12 repelling beads joined by 12 springs

Classical beads a to l move in three dimensions. Each of the springs ab, bc, bd, de, dj, ef, el, fg, fj, gh, gi, jk has the energy r²/2, and each of the 66 pairs of beads adds 1/r, r being their distance. Springs can cross. Enclose the lowest energy E₀.

Bounds are rounded outwards (lower ones down, upper ones up), the best c down, and energies in other dimensions up. Unless stated otherwise, gaps come from the printed bounds.

For any w > 0, 1/r ≥ m(w) − wr²/2 with m = (3/2)w^(1/3), and equality at w = 1/r³. Giving each pair a weight w leaves Σ m(w) plus a quadratic form in the positions, with the matrix Ω = L − L(w), where L is the springs' graph Laplacian and L(w) that of the weights. So Ω ⪰ 0 proves E₀ ≥ Σ m(w).

Equal weights. The degrees are 1, 3, 1, 3, 3, 3, 3, 1, 1, 3, 1, 1, and det(λ − L) = λ(λ − 1)²(λ² − 4λ + 2)(λ³ − 7λ² + 12λ − 2)(λ⁴ − 11λ³ + 38λ² − 44λ + 12). Its lowest nonzero root, 0.1864, must cover the eigenvalue 12w of L(w), so w = 0.01553 (rounded down) and E₀ ≥ 24.69.

Paths. There are 12, 16, 16, 14, 4, 4 pairs at graph distances D = 1, 2, 3, 4, 5, 6. Try w = c/D³. By Cauchy–Schwarz a pair's r² is at most D times the sum of r² along a shortest path, so it loads each spring there by c/D², shared equally among such paths. The loads, divided by c, are
bd fg: 1 + 4/4 + 7/9 + 7/16 + 4/25 + 4/36 = 3.4864
de dj ef fj: 1 + 3/4 + 5/9 + 5/16 + 2/25 + 2/36 = 2.7536
el jk: 1 + 2/4 + 3/9 + 5/16 = 2.1458
ab bc gh gi: 1 + 2/4 + 2/9 + 3/16 + 1/25 + 2/36 = 2.0053
Loads up to 1 keep Ω ⪰ 0, so c ≈ 0.2868. The unrounded c gives m ≈ 0.9892, 0.4946, 0.3297, 0.2473, 0.1978, 0.1649 and E₀ ≥ 29.97. Testing Ω directly allows c = 0.3889, for 33.17.

Free weights. E is convex in the Gram matrix of the beads, so its minimum in 11 dimensions is easy to find, and its unrounded distances give the best w, here rounded down.
pairs | D | r | w | m | r in 3D
ab bc gh gi | 1 | 1.250 | 0.511 | 1.19922 | 1.25
bd fg | 1 | 1.692 | 0.206 | 0.88589 | 1.69
de dj ef fj | 1 | 1.460 | 0.321 | 1.02705 | 1.46
el jk | 1 | 1.270 | 0.487 | 1.18014 | 1.27
ac hi | 2 | 1.760 | 0.183 | 0.85161 | 1.76
ad cd fh fi | 2 | 2.726 | 0.0493 | 0.55001 | 2.73
be bj eg gj | 2 | 2.987 | 0.0375 | 0.50207 | 2.99
df | 2 | 2.320 | 0.08 | 0.64633 | 2.32
dk dl fk fl | 2 | 2.448 | 0.0681 | 0.61255 | 2.45
ej | 2 | 1.772 | 0.179 | 0.84536 | 1.77
ae aj ce cj eh ei hj ij | 3 | 3.943 | 0.0163 | 0.38032 | 3.94
bf dg | 3 | 4.012 | 0.0154 | 0.37319 | 4.01
bk bl gk gl | 3 | 3.576 | 0.0218 | 0.41903 | 3.58
ek jl | 3 | 3.042 | 0.0355 | 0.49299 | 3.04
af cf dh di | 4 | 4.978 | 0.0081 | 0.30124 | 4.98
ak al ck cl hk hl ik il | 4 | 4.406 | 0.0116 | 0.33956 | 4.41
bg | 4 | 5.705 | 0.00538 | 0.26284 | 5.70
kl | 4 | 4.312 | 0.0124 | 0.34719 | 4.31
ag bh bi cg | 5 | 6.651 | 0.00339 | 0.22533 | 6.65
ah ai ch ci | 6 | 7.583 | 0.00229 | 0.19771 | 7.48–7.68
Ω has the diagonal 0.185, 1.626, 0.185, 1.806, 1.516, 1.806, 1.626, 0.185, 0.185, 1.516, 0.239, 0.239, and exact elimination finds only the positive pivots 0.185, 0.332, 0.004, 0.443, 0.887, 1.46, 1.21, 0.001, 0.001, 0.181, 0.0008. So E₀ ≥ 35.565. Weights of 14 digits (0.02 s) give 35.59110, and with the best of 150 descents in 3D,
35.59110 ≤ E₀ ≤ 35.59125.

Relative to the upper bound, the gap is 31% with equal weights, 16% with paths, 6.8% with the best c and 0.00042% with free weights. The relaxed optimum spans 4 dimensions (numerically), with Σx² = 74.9, 10.9, 1.55, 1.55 along its principal axes. The trial has Σx² = 74.9, 10.9, 3.10. Of the gap, from unrounded values, under 0.1% is the quadratic form Ω, and the tangents lose over 99.9%, led by the row of ah (over 99.9%). The best energies found in 1D (50.1897) and in 2D (35.6247) obey the same bound.